A one-dimensional atom A₂BC with contact forces

The real line holds two bosons A of mass 5 and charge −1, one particle B of mass 9 and charge −1 and a fixed centre C of charge 2. H = Σpᵢ²/2mᵢ + Σgᵢⱼδ(xᵢ − xⱼ) over six pairs (ħ = 1), with the charges' products g(AA) = 1, g(AB) = 1, g(AC) = −2 and g(BC) = −2. Is A₂BC stable, and where is the bottom E of its spectrum?

Decimal bounds, including those on the margin of stability, are rounded outwards (lower ones down, upper ones up). Percentages come from the printed bounds.

A pair of reduced mass μ has the cusp exp(−κ|x|), with κ = −μg: κ(AA) = −1 × 5/2 = −5/2, κ(AB) = −1 × 45/14 = −45/14, κ(AC) = 2 × 5 = 10 and κ(BC) = 2 × 9 = 18. So AC is bound at −½ × 10 × 2 = −10 and BC is bound at −½ × 18 × 2 = −18.

Share each particle's kinetic energy equally among its attractive pairs (one for A, one for B), which then have reduced masses μ(AC) = 5 and μ(BC) = 9. Dropping the AA and AB repulsion leaves E ≥ −Σμg²/2 = −38.

Barta: E is at least the least Hψ/ψ of any positive ψ. The product ψ of the six cusps cancels every δ, and decays in each gap at the rate a = Σκ of the pairs spanning it. With vᵢ = −∂ᵢ ln ψ/mᵢ, the six orderings up to reflection have
ordering | a | v | Hψ/ψ = −Σ½mv² | probability, rounded to sum to 1
AABC | 30/7, 95/7, 38 | −6/7, −13/7, −19/7, 0 | −90/49 − 845/98 − 3249/98 = −2137/49 | 0.0799
AACB | 30/7, 95/7, 81/7 | −6/7, −13/7, 0, 9/7 | −90/49 − 845/98 − 729/98 = −877/49 | 0.2623
ABAC | 30/7, 156/7, 38 | −6/7, −2, −22/7, 0 | −90/49 − 18 − 1210/49 = −2182/49 | 0.0486
ABCA | 30/7, 156/7, 30/7 | −6/7, −2, 0, 6/7 | −90/49 − 18 − 90/49 = −1062/49 | 0.4314
ACAB | 30/7, 156/7, 81/7 | −6/7, 0, 15/7, 9/7 | −90/49 − 1125/98 − 729/98 = −1017/49 | 0.1598
BAAC | 81/7, 156/7, 38 | −9/7, −15/7, −22/7, 0 | −729/98 − 1125/98 − 1210/49 = −2137/49 | 0.0180
The least value, in ABAC, proves E ≥ −2182/49 ≥ −44.5307. The probabilities go as 1/Πa, and averaging with their unrounded values gives E ≤ −23.7961.

The v need not be a gradient. Squaring ∂ᵢ + mᵢvᵢ proves E ≥ −max Σ½mv² whenever the separation speeds of two neighbours, before and after their exchange, add up to at least −2g: −2 for AA, −2 for AB, 4 for AC and 4 for BC. The centre C keeps v = 0. The optimum rounds to this, with v reversed and negated in mirror images.
ordering | v | Σ½mv²
AABC | −0.36, −1.36, −2.12, 0 | 25.1728
AACB | −0.76, −1.76, 0, 1.88 | 25.0928
ABAC | −0.39, −1.34, −2.58, 0 | 25.10145
ABCA | −0.92, −2, 0, 1.42 | 25.157
ACAB | −1.38, 0, 2.24, 1.32 | 25.1458
BAAC | −0.57, −1.62, −2.62, 0 | 25.18405
In ABCA, for instance, AB has −1.08 − 0.92 = −2 with BACA, BC has 2 + 2 = 4 with ACBA and CA has 1.42 + 2.58 = 4 with ABAC. Hence E ≥ −25.18405.

For an upper bound, let the rate in a gap depend freely on the two groups that it separates: a = 5.1 for A–ABC, 13.5 for B–A₂C, 35 for C–A₂B, 13.8 for A₂–BC and 23 for AB–AC.
ordering | probability, rounded to sum to 1 | v | Σ½mv² | contacts Σga
AABC | 0.0991 | −1.02, −1.74, −106/45, 0 | 35.14 | 5.1 + 13.8 − 70 = −51.1
AACB | 0.2569 | −1.02, −1.74, 0, 1.5 | 20.30 | 5.1 − 27.6 − 27 = −49.5
ABAC | 0.0594 | −1.02, −179/90, −2.4, 0 | 34.80 | 5.1 + 23 − 70 = −41.9
ABCA | 0.4080 | −1.02, −179/90, 0, 1.02 | 23.00 | 5.1 − 46 − 10.2 = −51.1
ACAB | 0.1541 | −1.02, 0, 1.9, 1.5 | 21.75 | −10.2 − 46 + 13.5 = −42.7
BAAC | 0.0225 | −1.5, −1.9, −2.4, 0 | 33.55 | 13.5 + 23 − 70 = −33.5
The unrounded entries give E ≤ −24.1970, and sums of 3, 8 and 24 such functions, with identical particles told apart and then symmetrized, give −24.3086, −24.4393 and −24.5297 (1.3 s).

Against E ≤ −24.5297, relative gaps are 55% for shared kinetic energy, 82% for Barta and 2.5% for the unrounded v, whose bound is −25.1381 (10 ms). Dropping the AA repulsion lowers that to −27.832. Dropping the AB repulsion lowers that to −33.913. Uncertified, the optimum's multipliers (and the trial state) give probability 0.346 (0.386) to ABCA, 0.244 (0.255) to AACB and 0.134 (0.143) to ACAB, the trial state's three likeliest orderings, while ⟨δ⟩ is 1.66 (2.12) for AA, 3.05 (3.54) for AB, 6.46 (6.39) for AC and 16.09 (16.33) for BC.

The same bound on the fragments gives thresholds of at least −22.8124 for A + ABC, −18 for A₂ + BC, at least −15.9439 for B + A₂C, −10 for AB + AC and 0 for C + A₂B. So A₂BC is stable, by at least 1.7173, or about 7.0% of |E|.